Ground-state bootstrap of two planar rotors with ferromagnetic coupling

The angles φⱼ have period 2π, and nⱼ = −i ∂/∂φⱼ has no cut-off. H = 0.5n₁² + n₂² + V, with
  V = 4 cos φ₁ + 4 cos φ₂ − cos(φ₁ − φ₂) + 2 cos 3φ₁.
Bound the ground energy E₀ on both sides.

Bounds, including derived ones, are rounded outwards (lower ones down, upper ones up). Gaps and growth factors come from the printed numbers.

The ground state is invariant under (φ₁, φ₂) → (−φ₁, −φ₂). For an angle θ, write i[H, θ] = 2κm with [θ, m] = i, and V′ = i[m, V]. The stationarity of m sin tθ is the recursion 2κt⟨m cos tθ m⟩ = ⟨V′ sin tθ⟩ − ½κt³⟨cos tθ⟩. For instance, at t = 1:
  θ = 3φ₁: κ = 4.5, m = (1/3)n₁, V′ = (−4 sin φ₁ + sin(φ₁ − φ₂) − 6 sin 3φ₁)/3
    ⟨m cos θ m⟩ = (−12 − 8⟨cos 2φ₁⟩ − 27⟨cos 3φ₁⟩ + 2⟨cos(2φ₁ + φ₂)⟩ + 8⟨cos 4φ₁⟩ − 2⟨cos(4φ₁ − φ₂)⟩ + 12⟨cos 6φ₁⟩)/108
  θ = φ₁: κ = 0.5, m = n₁, V′ = −4 sin φ₁ + sin(φ₁ − φ₂) − 6 sin 3φ₁
    ⟨m cos θ m⟩ = −2 − 0.25⟨cos φ₁⟩ + 0.5⟨cos φ₂⟩ − ⟨cos 2φ₁⟩ − 0.5⟨cos(2φ₁ − φ₂)⟩ + 3⟨cos 4φ₁⟩
  θ = φ₁ − φ₂: κ = 1.5, m = (n₁ − 2n₂)/3, V′ = (−4 sin φ₁ + 8 sin φ₂ + 3 sin(φ₁ − φ₂) − 6 sin 3φ₁)/3
    ⟨m cos θ m⟩ = (6 − 16⟨cos φ₁⟩ − 8⟨cos φ₂⟩ − 9⟨cos(φ₁ − φ₂)⟩ − 12⟨cos(2φ₁ + φ₂)⟩ + 8⟨cos(2φ₁ − φ₂)⟩ + 16⟨cos(φ₁ − 2φ₂)⟩ − 6⟨cos(2φ₁ − 2φ₂)⟩ + 12⟨cos(4φ₁ − φ₂)⟩)/36

For a real periodic F, H is the local energy ε = (H exp F)/exp F plus a positive form in the operators ∂ⱼ − ∂ⱼF. Take
  F = −3.1 cos φ₁ − 1.3 cos φ₂ + 0.1 cos(φ₁ − φ₂) − 0.1 cos 3φ₁
  ∂₁F = 3.1 sin φ₁ − 0.1 sin(φ₁ − φ₂) + 0.3 sin 3φ₁
  ∂₂F = 1.3 sin φ₂ + 0.1 sin(φ₁ − φ₂)
  ε = −3.2775 + 2.58 cos φ₁ + 2.855 cos φ₂ + 1.9375 cos 2φ₁ − 0.85 cos(φ₁ − φ₂) + 0.845 cos 2φ₂ + 1.55 cos 3φ₁ + 0.015 cos(2φ₁ + φ₂) − 0.155 cos(2φ₁ − φ₂) − 0.13 cos(φ₁ − 2φ₂) + 0.465 cos 4φ₁ + 0.0075 cos(2φ₁ − 2φ₂) − 0.015 cos(4φ₁ − φ₂) + 0.0225 cos 6φ₁
A sum of squares proves ε ≥ −7.63, so E₀ ≥ −7.63. With more harmonics,
  F = −2.21 cos φ₁ − 1.73 cos φ₂ + 0.52 cos 2φ₁ + 0.14 cos(φ₁ − φ₂) − 0.1 cos 2φ₂ + 0.02 cos 3φ₁
  ε = −3.023475 + 4.2552 cos φ₁ + 2.0787 cos φ₂ + 2.327325 cos 2φ₁ − 0.0448 cos(φ₁ + φ₂) − 0.79 cos(φ₁ − φ₂) + 1.09645 cos 2φ₂ + 0.9408 cos 3φ₁ − 0.0042 cos(2φ₁ + φ₂) − 0.1547 cos(2φ₁ − φ₂) − 0.2422 cos(φ₁ − 2φ₂) + 0.346 cos 3φ₂ + 0.2041 cos 4φ₁ + 0.0728 cos(3φ₁ − φ₂) + 0.0147 cos(2φ₁ − 2φ₂) − 0.028 cos(φ₁ − 3φ₂) + 0.02 cos 4φ₂ + 0.0312 cos 5φ₁ + 0.0042 cos(4φ₁ − φ₂) + 0.0009 cos 6φ₁
Now ε ≥ −7.406, so E₀ ≥ −7.406.

At level L, an operator O combines products of up to L of V's exponentials, and of up to L − 1 with one nⱼ. Every state has ⟨O†O⟩ ≥ 0, and the ground state is stationary and has ⟨O†[H, O]⟩ ≥ 0 too. The least and greatest ⟨H⟩ that they allow bound E₀, by exactly checked semidefinite duals. The gap is from the lower bound to the best trial energy, relative to the zero-point energy, E₀ − min V ≈ 3.65.

L | operators | lower, from ⟨O†O⟩ alone | lower | upper | gap | seconds
1 | 11 | −7.60 | −7.56 | none | 0.058 | 0.08
2 | 51 | −7.3528 | −7.3484 | −7.02 | 3.8×10⁻⁴ | 2

Trial states give E₀ ≤ −7.3426 (a product state) and E₀ ≤ −7.3470 (all |nⱼ| ≤ 15). With constraints left out at level 2:

restriction | lower | distance from the best trial energy grows by
no exponential multiplies an nⱼ | −7.367 | ×14
only multiples of one term's angle | −7.3485 | ×1.1
⟨O†[H, O]⟩ ≥ 0 only at level 1, stationarity kept | −7.3527 | ×4.1
no product of two exponentials | −7.3563 | ×6.6
no new operator uses φ₁ − φ₂ | −7.3485 | ×1.1

The constraints bound other means too. The last two columns are uncertified.

mean of | certified at level 2, with ⟨H⟩ ≤ the trial energy | an optimum of ⟨O†O⟩ ≥ 0 at level 1 | product state
cos(φ₁ − φ₂) | [0.79335, 0.79436] | 0.79 | 0.79
cos 3φ₁ | [−0.55388, −0.55356] | −0.60 | −0.56
cos φ₁ | [−0.93427, −0.93394] | −0.92 | −0.93
cos φ₂ | [−0.8406, −0.8395] | −0.84 | −0.84
n₁² | [1.8661, 1.8674] | 1.67 | 1.87
n₁n₂ | [−0.06034, −0.05958] | −0.056 | 0 within 10⁻⁴
n₂² | [0.7154, 0.7206] | 0.60 | 0.72

O = −0.4 sin φ₁ − sin φ₂ has zero mean, ⟨O[H, O]⟩ ≤ 0.822 and ⟨O²⟩ ≥ 0.275, so E₁ − E₀ ≤ 2.990 (diagonalization gives 2.829). The harmonic approximation min V + ½Σω, with min V ≈ −11 and ω ≈ 3.14, 4.81, gives −7.025, which is provably too high.